Hydrogen in a lens-shaped cavity and an electric field

Hard paraboloids keep an electron to r + z < 2 and r − z < 3, with H = −½∇² − 1/r − z, in atomic units. Enclose E, the lowest level with L_z = 2, in the 3D continuum.

Bounds are rounded outwards (lower ones down, upper ones up), as are the least and greatest ratios before they are added. Gaps come from the printed numbers.

The cavity runs from z = −1.5 to 1, so the free atom gives E ≥ −1/18 − 1.

With ξ = r + z, η = r − z and ψ = (x + iy)² f(ξ)g(η), r(H − ε)ψ/ψ = α(ξ) + β(η) − 1, where
  αf = −ξf″ − 3f′ + (−0.25ξ² − ½εξ)f,
  βg = −ηg″ − 3g′ + (0.25η² − ½εη)g.
For positive f and g that vanish at the wall, min α + min β ≥ 1 proves E ≥ ε, and max α + max β ≤ 1 proves E ≤ ε, since (H − ε)ψ/ψ then has one sign (Barta). Put ξ = 2t in f and η = 3t in g, with derivatives in t from now on. When a quotient's numerator and denominator are expanded in t^j(1 − t)^(n − j), it is a weighted mean of the ratios of their coefficients.

At ε = 4.2:
  αf = −½t f″ − 1.5f′ − (4.2t + t²)f, and a finite α needs f″(1) = −3f′(1),
  f = (1 − t)(7 + t − 4t² − t³ + t⁴) = 7 − 6t − 5t² + 3t³ + 2t⁴ − t⁵,
  α = (9 − 0.4t − 4.7t² − 1.7t³ + 8.2t⁴ − 3.2t⁵ − t⁶)/(7 + t − 4t² − t³ + t⁴),
  with ratios 9/7 ≈ 1.2857, 53.6/43 ≈ 1.2465, 128.3/106 ≈ 1.2104, 155.5/133 ≈ 1.1692, 105.9/89 ≈ 1.1899, 41.3/30 ≈ 1.3767, 6.2/4 ≈ 1.5500.
  3βg = −t g″ − 3g′ − (18.9t − 6.75t²)g, and a finite β needs g″(1) = −3g′(1),
  g = (1 − t)(3 + 2t − 2t² − 4t³ + 4t⁴ − t⁵) = 3 − t − 4t² − 2t³ + 8t⁴ − 5t⁵ + t⁶,
  β = (3 − 21.7t + 47.45t² − 75.7t³ + 110.1t⁴ − 102.6t⁵ + 45.9t⁶ − 6.75t⁷)/[3(3 + 2t − 2t² − 4t³ + 4t⁴ − t⁵)],
  with ratios 3/9 ≈ 0.3333, −0.7/69 ≈ −0.0101, −19.75/219 ≈ −0.0902, −58.95/363 ≈ −0.1624, −47.2/339 ≈ −0.1392, −14.5/180 ≈ −0.0806, −3.75/51 ≈ −0.0735, −0.3/6 ≈ −0.0500.
Since 1.169 − 0.163 > 1, E ≥ 4.2.

At ε = 4.5:
  αf = −½t f″ − 1.5f′ − (4.5t + t²)f,
  f = (1 − t)(10 + 3t − 7t² − 2t³ + 2t⁴) = 10 − 7t − 10t² + 5t³ + 4t⁴ − 2t⁵,
  α = (10.5 + 5.5t − 10.5t² − 6.5t³ + 16t⁴ − 7t⁵ − 2t⁶)/(10 + 3t − 7t² − 2t³ + 2t⁴),
  with ratios 10.5/10 ≈ 1.050, 68.5/63 ≈ 1.087, 174.5/158 ≈ 1.104, 216.5/200 ≈ 1.083, 146/134 ≈ 1.090, 54/45 ≈ 1.200, 6/6 ≈ 1.000.
  βg = −(1/3)t g″ − g′ − (6.75t − 2.25t²)g,
  g = (1 − t)(5 + 7t − 8t² − 4t³ + 5t⁴ − t⁵) = 5 + 2t − 15t² + 4t³ + 9t⁴ − 6t⁵ + t⁶,
  β = (−2 + 4.25t − 18t² + 15.75t³ + 25t⁴ − 42.75t⁵ + 18t⁶ − 2.25t⁷)/(5 + 7t − 8t² − 4t³ + 5t⁴ − t⁵),
  with ratios −2/5 ≈ −0.400, −9.75/42 ≈ −0.232, −34.5/139 ≈ −0.248, −80.5/236 ≈ −0.341, −77/224 ≈ −0.344, −31.5/120 ≈ −0.263, −8/34 ≈ −0.235, −2/4 ≈ −0.500.
Since 1.20 − 0.23 < 1, E ≤ 4.5.

Polynomials fitted to flatten α and β do better, and are checked exactly. Numerical solutions guide the fits and each ε. The ranges are taken at ε ≈ E, and gaps are relative to the rise 4.38 above the free level. Degree 2 gave no enclosure.
degree | range of α | range of β | lower | upper | relative gap | seconds
3 | 1.0 | 1.7 | 3.9 | 7.5 | 0.82 | 0.2
4 | 0.18 | 0.22 | 4.14 | 4.53 | 0.089 | 0.1
6 | 0.0049 | 0.0030 | 4.3255 | 4.3324 | 0.0016 | 0.1
8 | 6.2e-5 | 2.5e-4 | 4.32887 | 4.32915 | 6.4e-5 | 0.1
11 | 2.7e-8 | 1.8e-7 | 4.32901268 | 4.32901287 | 4.3e-8 | 0.2
15 | 7.8e-13 | 6.2e-11 | 4.329012771594 | 4.329012771651 | 1.3e-11 | 0.3
α and β approach the separation constants 1.176 and −0.176 (uncertified).

Varying the coefficient of z:
coefficient of z | lower | upper
1 | 3.666461 | 3.666462
0 | 4.020092 | 4.020093
−1 | 4.329012 | 4.329013
−2 | 4.591504 | 4.591505
E is concave in that coefficient, so at −1 the chords give −0.309 ≤ ⟨z⟩ ≤ −0.262.